A four-state model of the occupation of 11a″ in cycloheptatriene, bounded by hand

Cycloheptatriene, C₇H₈, has the SMILES C1=CC=CCC=C1, whose order numbers its heavy atoms. The conformer taken has these (x, y, z) in Å and their images under x → −x: C1 (−0.68, 0.38, −1.45), C3 (1.53, −0.21, −0.44), C4 (1.22, −0.34, 0.87), C5 (0, 0.31, 1.47), H on C1 (−1.18, 0.75, −2.34), H on C3 (2.49, −0.61, −0.79), H on C4 (1.88, −0.92, 1.52), H on C5 (0, 0.21, 2.56), H on C5 (0, 1.38, 1.23). Take the Coulomb Hamiltonian Ĥ of 2 electrons (48 more are frozen) in 19 orbitals: 15a′² of Hartree–Fock (RHF) in cc-pVDZ, and the 18 virtual combinations closest to the STO-3G space. A is the occupation of 11a″, the number of electrons in that orbital.

Keep only the RHF determinant Φ and the normalized parts 15a′² → 11a″² of ĤΦ, 15a′² → 16a′² of ĤΦ and 15a′² → 12a″² of ĤΦ. In that order, rounding defines a finite model. With rows separated by semicolons, the energy above Φ's, in 0.01 Eh, is
H = [0, 5, 5, 4; 5, 53, 6, 10; 5, 6, 78, 9; 4, 10, 9, 94],
and A = 0.1B, with
B = [0, 0, 0, 0; 0, 20, 0, 0; 0, 0, 0, 0; 0, 0, 0, 0].
Enclose ⟨B⟩ in the lowest eigenvector ψ of H, whose eigenvalue is E₀. Bounds are rounded outwards.

The bounds on s² and 2sΔ, and the second proof's energy U, are rounded up before they are used. Widths and the percentage come from the printed numbers.

Without its first row and column, H has Gershgorin discs that start at 53 − 6 − 10 = 37, 78 − 6 − 9 = 63 and 94 − 10 − 9 = 75. By interlacing, its second eigenvalue is at least β = 37. The discs of B give 0 ≤ B ≤ 20. A trial vector with mean energy U and variance σ² is within an angle of ψ whose sine s obeys s² ≤ σ²/(σ² + (β − U)²). If B has mean b and variance Δ² in it, splitting ψ along and across it gives b − 2sΔ − s²(b − 0) ≤ ⟨B⟩ ≤ b + 2sΔ + s²(20 − b).

Φ itself has U = b = 0, σ² = 5² + 5² + 4² = 66 and Δ² = 0. So s² ≤ 66/(66 + 37²) ≈ 0.0460, 2sΔ ≤ 0, and ⟨B⟩ lies in [0.00, 0.92].

First-order perturbation theory gives (1, −5/53, −5/78, −4/94), and 20 times that rounds to v = (20, −2, −1, −1). Then v·v = 406, Hv = (−19, −22, 1, −43) and Bv = (0, −40, 0, 0), so U = −294/406 ≈ −0.72414, σ² = 2695/406 − U² ≈ 6.1136, b = 80/406 ≈ 0.197 and Δ² = 1600/406 − b² ≈ 3.902. So s² ≤ 6.1136/(6.1136 + 37.724²) ≈ 0.00428, 2sΔ ≤ 0.259, and ⟨B⟩ lies in [−0.07, 0.55].

Correcting each entry but the first by its residual over H_ii − U gives (20, −2 + 23.4/53.7, −1 − 0.3/78.7, −1 + 43.7/94.7), and 5 times that rounds to v = (100, −8, −5, −3). Then v·v = 10098, Hv = (−77, 16, 35, −7) and Bv = (0, −160, 0, 0), so U = −7982/10098 ≈ −0.790454, σ² = 7459/10098 − U² ≈ 0.11384, b = 1280/10098 ≈ 0.127 and Δ² = 25600/10098 − b² ≈ 2.519. So s² ≤ 0.11384/(0.11384 + 37.79²) ≈ 7.98×10⁻⁵, 2sΔ ≤ 0.0284, and ⟨B⟩ lies in [0.098, 0.157].

A second proof needs no gap. If H + λB − L is positive, its mean in ψ gives λ⟨B⟩ ≥ L − E₀ ≥ L − U, with U = −0.7904 from the last v. Each L is just under the lowest eigenvalue of H + λB, found numerically, at the best of 12 round λ of each sign. For λ = 0.2 and L = −0.7675 that matrix is [0.7675, 5, 5, 4; 5, 57.7675, 6, 10; 5, 6, 78.7675, 9; 4, 10, 9, 94.7675]. Eliminating from the last row up, exactly but shown rounded, leaves [0.59867, 4.57791, 4.62012; 4.57791, 56.71229, 5.05031; 4.62012, 5.05031, 77.91278], then [0.3247, 4.27844; 4.27844, 56.38492], and finally 0.3247 − 4.27844²/56.38492 ≈ 5×10⁻⁵. All pivots are positive, so ⟨B⟩ ≥ (−0.7675 + 0.7904)/0.2 = 0.1145.

For λ = −0.2 and L = −0.8206 that matrix is [0.8206, 5, 5, 4; 5, 49.8206, 6, 10; 5, 6, 78.8206, 9; 4, 10, 9, 94.8206]. Eliminating from the last row up, exactly but shown rounded, leaves [0.65186, 4.57815, 4.62034; 4.57815, 48.76598, 5.05084; 4.62034, 5.05084, 77.96636], then [0.37806, 4.27883; 4.27883, 48.43877], and finally 0.37806 − 4.27883²/48.43877 ≈ 9×10⁻⁵. All pivots are positive, so ⟨B⟩ ≤ (−0.8206 + 0.7904)/(−0.2) = 0.151.

The second proof's interval is 1.6 times narrower than the first proof's best. Together they put ⟨B⟩ in [0.1145, 0.151], and this model's ⟨A⟩ in [0.01145, 0.0151]. Diagonalization (uncertified) gives E₀ = −0.7920, a second eigenvalue of 50.3 against β = 37, and ⟨B⟩ = 0.132, of whose size the width is 28%. With all ¹A′ states of these orbitals, ⟨A⟩ would be 0.02; the bounds cover neither the truncation nor the rounding.